Relaxation rate of a facilitated spin chain with a softened constraint

In equilibrium the sites of an infinite chain independently hold 0 or 1, with probabilities 1/9 and 8/9. Site i is redrawn at rate 1 if at least one of the sets {i + 1} and {i + 2} holds only 1's, and at rate 1/10 otherwise. Bound the generator's gap Δ.

All bounds are rounded outwards (lower ones down, upper ones up). The percentage width comes from the printed bounds, as does the percentage after “at least”, which is rounded down.

Minus the generator is H = Σhᵢ, where hᵢ = g(1 − average over site i), and the rate g depends on the context, which is written with a dot for that site. Comparison with independent sites gives Δ ≥ 1/10.

On 2 free sites (in parentheses) between fixed ones, the nonzero blocks of H are
(00,01,10,11)00: [[16,−8,−8,0], [−1,81,0,−80], [−1,0,9,−8], [0,−10,−1,11]]/90, characteristic polynomial x(10x − 1)(100x² − 120x + 19), eigenvalues 0, 1/10, (6 − √17)/10, (6 + √17)/10
(00,01,10,11)01: [[88,−80,−8,0], [−10,90,0,−80], [−1,0,81,−80], [0,−10,−10,20]]/90, characteristic polynomial x(x − 1)(10x² − 21x + 10), eigenvalues 0, (21 − √41)/20, 1, (21 + √41)/20
(00,01,10,11)10 (and 1 more with this spectrum): [[16,−8,−8,0], [−1,9,0,−8], [−1,0,9,−8], [0,−1,−1,2]]/9, eigenvalues 0, 1 (×2), 2

On 3 free sites, the slowest blocks of H are
(000,001,010,011,100,101,110,111)00: [[24,−8,−8,0,−8,0,0,0], [−1,161,0,−80,0,−80,0,0], [−1,0,89,−8,0,0,−80,0], [0,−10,−1,91,0,0,0,−80], [−1,0,0,0,17,−8,−8,0], [0,−10,0,0,−1,91,0,−80], [0,0,−10,0,−1,0,19,−8], [0,0,0,−10,0,−10,−1,21]]/90, eigenvalues 0, 1/10, (6 − √17)/10, 0.276, 1.00, …
(000,001,010,011,100,101,110,111)01: [[96,−80,−8,0,−8,0,0,0], [−10,170,0,−80,0,−80,0,0], [−1,0,161,−80,0,0,−80,0], [0,−10,−10,100,0,0,0,−80], [−1,0,0,0,89,−80,−8,0], [0,−10,0,0,−10,100,0,−80], [0,0,−10,0,−1,0,91,−80], [0,0,0,−10,0,−10,−10,30]]/90, characteristic polynomial x(x − 1)(10x² − 21x + 10)(900x⁴ − 5580x³ + 12411x² − 11671x + 3930), eigenvalues 0, (21 − √41)/20, 0.907, 1, 1.10, …

A short certificate, checked exactly, is M = 0.2{h₁,h₂} + 0.8{h₂,h₃} + {h₁,h₃} + ΣᵢΣ_P aᵢ(P) g(P) Pᵢ ≥ 0, where h = Σg(P) P, with one projector P for each context:
context | g | a₁, a₂, a₃ | g − Σa
·00 | 1/10 | −0.21, −0.12, 0.01 | 0.42
·01 | 1 | 1.6, −1.1, 0.08 | 0.42
·10 | 1 | 0.1, 0.45, 0.03 | 0.42
·11 | 1 | −0.07, 0.6, 0.05 | 0.42
The anticommutators have total weight 1 at each distance up to 2, as in H², and farther terms commute and have products ≥ 0. So the translates of M add up to at most H² − 0.42H, and Δ ≥ 0.42.

Upper bounds. A test function Σₓe^(ikx)uₓ gives Δ ≤ f/S, its Dirichlet form over its variance, per site. Below, [w] is 1 where the string w occurs and 0 elsewhere. For u = [0] at k = 0, f sums probability × rate × |change|² over one direction of each move that contributes: (1→0)00 8/729 × 1/90 × 1; (1→0)01 64/729 × 1/9 × 1; (1→0)1 64/81 × 1/9 × 1. S is the Fourier sum of the covariances at all distances, and both come from unrounded values. The best few distinct bounds from each length of string, with k the best multiple of π/2 or π/3 for each u:
u | mean | covariance at distance 0, 1, … | k | S | f | Δ ≤
[0] | 1/9 | 8/81 | 0 | 8/81 | 356/3645 | 89/90
[10] | 8/81 | 584/6561, −64/6561 | π | 712/6561 | 3748/32805 | 937/890
[11] | 64/81 | 1088/6561, 512/6561 | 0 | 704/2187 | 3616/10935 | 113/110
[101] | 64/729 | 0.0801, −0.00771, 0.000963 | π | 0.09743 | 0.09936 | 1.02
[111] | 512/729 | 0.209, 0.131, 0.0617 | 0 | 0.594 | 0.634 | 1.07
[1111] | 4096/6561 | 0.235, 0.165, 0.104, 0.0487 | 0 | 0.869 | 0.963 | 1.11
[11111] | 0.555 | 0.247, 0.185, 0.131, 0.0818, … | 0 | 1.12 | 1.29 | 1.16
[111111] | 0.493 | 0.250, 0.195, 0.146, 0.103, … | 0 | 1.33 | 1.59 | 1.20
Optimizing u on 2, 3, 7, 9 sites (2, 4, 64, 256 parameters, 0.6 s) gives Δ ≤ 0.988, 0.9752, 0.973235, 0.973233.

Lower bounds. Let εₘ be the least nonzero level of m consecutive terms with the worst fixed boundary. Terms more than 2 apart commute, so their products are ≥ 0, and ‖h‖ ≤ 1. Squaring the block and adding its translates, as Knabe did, then gives Δ ≥ (mεₘ − 2²)/(m − 2), which no length below makes positive. More flexibly, a semidefinite program makes Σᵢⱼhᵢhⱼ/(m − |i − j|) − γΣhᵢ/m + Y⊗1 − 1⊗Y ≥ 0 on the block, where Y acts on the excited states of m − 1 terms, within each class of strings that they connect. Over all translates Y cancels and only distant products are missing, so H² ≥ γH and Δ ≥ γ.
m | largest matrix | εₘ ≥ | that boundary | unknowns in Y | γ | seconds
3 | 8 | 1/10 | …00 | 24 | 0.438 | 0.04
4 | 16 | 1/10 | …00 | 112 | 0.613 | 0.06
5 | 32 | 1/10 | …00 | 480 | 0.790 | 0.2
6 | 64 | 1/10 | …00 | 1984 | 0.9643 | 3
7 | 128 | 0.099999 | …00 | 8064 | 0.973231 | 83
8 | 256 | 0.099999 | …00 | – | not run | 0.1

What mattered at m = 6. Each version of that inequality is limited by a worst block state (uncertified), whose products at distance 0, 1, … add up to about the best γ, in units of its energy. With Y = 0 it has ≈0, ≈0, ≈0, ≈0, ≈0, 100% of its energy on successive terms, whereas Y forces equal shares.
version | % of its energy in the leading contexts | products by distance | γ
Y = 0 | ·00: 100 | 0.1000, ≈0, ≈0, ≈0, ≈0, ≈0 | 0.0999
no products beyond distance 2 | ·00: 99, the rest: 1 | 0.109, 0.169, 0.163 | 0.441
full | ·00: 86, ·11: 9, ·01: 3, ·10: 2 | 0.226, 0.150, 0.131, 0.153, 0.152, 0.152 | 0.9643

So 0.973231 ≤ Δ ≤ 0.973233, a width of under 0.001% of the upper bound. The level ε₈ ≤ 0.100001, with ≈0, ≈0, ≈0, ≈0, ≈0, ≈0, ≈0, 100% of its energy on successive terms, lies at least 89% below Δ: the ends put it inside the bulk gap.